A correlation in the Ising ferromagnet in a field on the stacked kagome lattice

The infinite stacked kagome lattice has sites A, B and C in each cell (x,y,z). The bonds are A–A(0,0,1), A–B, A–B(−1,0,0), A–C, A–C(0,−1,0), B–B(0,0,1), B–C, B–C(1,−1,0), C–C(0,0,1) and their translates, where a bare letter means cell 0. Each site has a spin + or −, and δᵢⱼ is 1 for equal spins and 0 otherwise, while uᵢ is 1 for + and 0 for −. The Boltzmann weight has a factor (4/3)^δᵢⱼ for each bond and (5/3)^uᵢ for each site. Up to a shift of the energy's zero, that is H = −ΣJσᵢσⱼ − hΣσᵢ with βJ = 0.144 and βh = 0.255. Bound ⟨δᵢⱼ⟩ on sites B and C(1,−1,0), averaged over the lattice's symmetries, in any periodic Gibbs state.

Bounds are rounded outwards (lower ones down, upper ones up), and the gaps between them come from the printed numbers.

Averaging over lattice symmetries keeps a state Gibbs. In a Gibbs state any finite set of free sites has Boltzmann probabilities given its boundary (the Dobrushin–Lanford–Ruelle equations), but the boundary's distribution is unknown. So any quantity's average lies between its least and greatest conditional mean, and terms that average to zero by symmetry may be added to it first. The tables give these conditional means, with one boundary state for each distinct row of means, and in each ⟨X⟩ is the wanted average.

Let site 0 = A be free, with the boundary 1 = A(0,0,1), 2 = A(0,0,−1), 3 = B, 4 = B(−1,0,0), 5 = C, 6 = C(0,−1,0). Take X = (δ₀₃ + δ₀₄ + δ₀₅ + δ₀₆)/4, Y = u₀, V = (u₁ + u₂ + u₃ + u₄ + u₅ + u₆)/6 and W = (δ₃₅ + δ₄₆)/2. By symmetry ⟨Y⟩ = ⟨V⟩ and ⟨X⟩ = ⟨W⟩.
boundary | odds +:− | X | Y | V | W | X + (16/7)(Y − V) | X + (7/12)(Y − V) + (10/23)(X − W)
++++++ | 20480:2187 | 0.903516 | 0.903516 | 1 | 1 | 0.68298 | 0.8053
+++++− | 1280:243 | 0.6702 | 0.8404 | 5/6 | 1/2 | 0.686 | 0.748
++++−− | 80:27 | 1/2 | 80/107 | 2/3 | 0 | 0.685 | 0.765
+++−+− | 80:27 | 1/2 | 80/107 | 2/3 | 1 | 0.685 | 0.330
+++−−− | 5:3 | 7/16 | 5/8 | 1/2 | 1/2 | 0.723 | 0.483
++−−−− | 15:16 | 16/31 | 15/31 | 1/3 | 1 | 0.860 | 0.394
+−++++ | 1280:243 | 0.8404 | 0.8404 | 5/6 | 1 | 0.857 | 0.775
+−+++− | 80:27 | 267/428 | 80/107 | 2/3 | 1/2 | 0.809 | 0.725
+−++−− | 5:3 | 1/2 | 5/8 | 1/2 | 0 | 0.786 | 0.790
+−+−+− | 5:3 | 1/2 | 5/8 | 1/2 | 1 | 0.786 | 0.356
+−+−−− | 15:16 | 63/124 | 15/31 | 1/3 | 1/2 | 0.852 | 0.599
+−−−−− | 135:256 | 256/391 | 135/391 | 1/6 | 1 | 1.063 | 0.609
−−++++ | 80:27 | 80/107 | 80/107 | 2/3 | 1 | 0.933 | 0.685
−−+++− | 5:3 | 9/16 | 5/8 | 1/2 | 1/2 | 0.848 | 0.663
−−++−− | 15:16 | 1/2 | 15/31 | 1/3 | 0 | 0.844 | 0.805
−−+−+− | 15:16 | 1/2 | 15/31 | 1/3 | 1 | 0.844 | 0.370
−−+−−− | 135:256 | 0.5774 | 135/391 | 1/6 | 1/2 | 0.986 | 0.715
−−−−−− | 1215:4096 | 0.771 | 0.229 | 0 | 1 | 1.294 | 0.805
X + (16/7)(Y − V) is least at ++++++, so ⟨X⟩ ≥ 0.6829. X + (7/12)(Y − V) + (10/23)(X − W) is greatest at ++++++, so ⟨X⟩ ≤ 0.8053.

Using every such identity gives a linear program for the boundary states' probabilities. Each row below adds one set of free sites, which replaces any that it contains. Gaps are relative to |⟨δᵢⱼ⟩ − 1/2|, the distance from random states, which is 0.237 at the last row's midpoint.
region added | unknowns | ⟨δᵢⱼ⟩ ≥ | ⟨δᵢⱼ⟩ ≤ | gap | time
each single site | 21 | 0.715 | 0.803 | 37% | 0.01 s
B(−1,0,0), A | 176 | 0.723 | 0.747 | 10% | 0.03 s
A, A(0,0,1) | 344 | 0.731 | 0.746 | 6.3% | 0.09 s
C(0,−1,0), B(−1,0,0), A | 604 | 0.732 | 0.746 | 5.9% | 0.2 s
A, B, A(1,0,0) | 1,804 | 0.7326 | 0.7408 | 3.5% | 4 s

In row 2, the range is [0.440, 0.827] from one region and its own symmetries alone, [0.654, 0.780] with identities between single sites and [0.721, 0.750] with those between pairs. The largest shifts, in total variation, that each neighbour alone can cause in a site's distribution sum to as much as 6×35/248 ≈ 0.847, so Dobrushin's criterion proves the Gibbs state unique. With the weight (4/3)^(δᵢⱼ) changed to w^(δᵢⱼ), row 2 gives [0.571, 0.580] at w = 11/10, [0.623, 0.646] at w = 6/5, [0.900, 0.929] at w = 5/3 and [0.564, 0.995] at w = 5/2.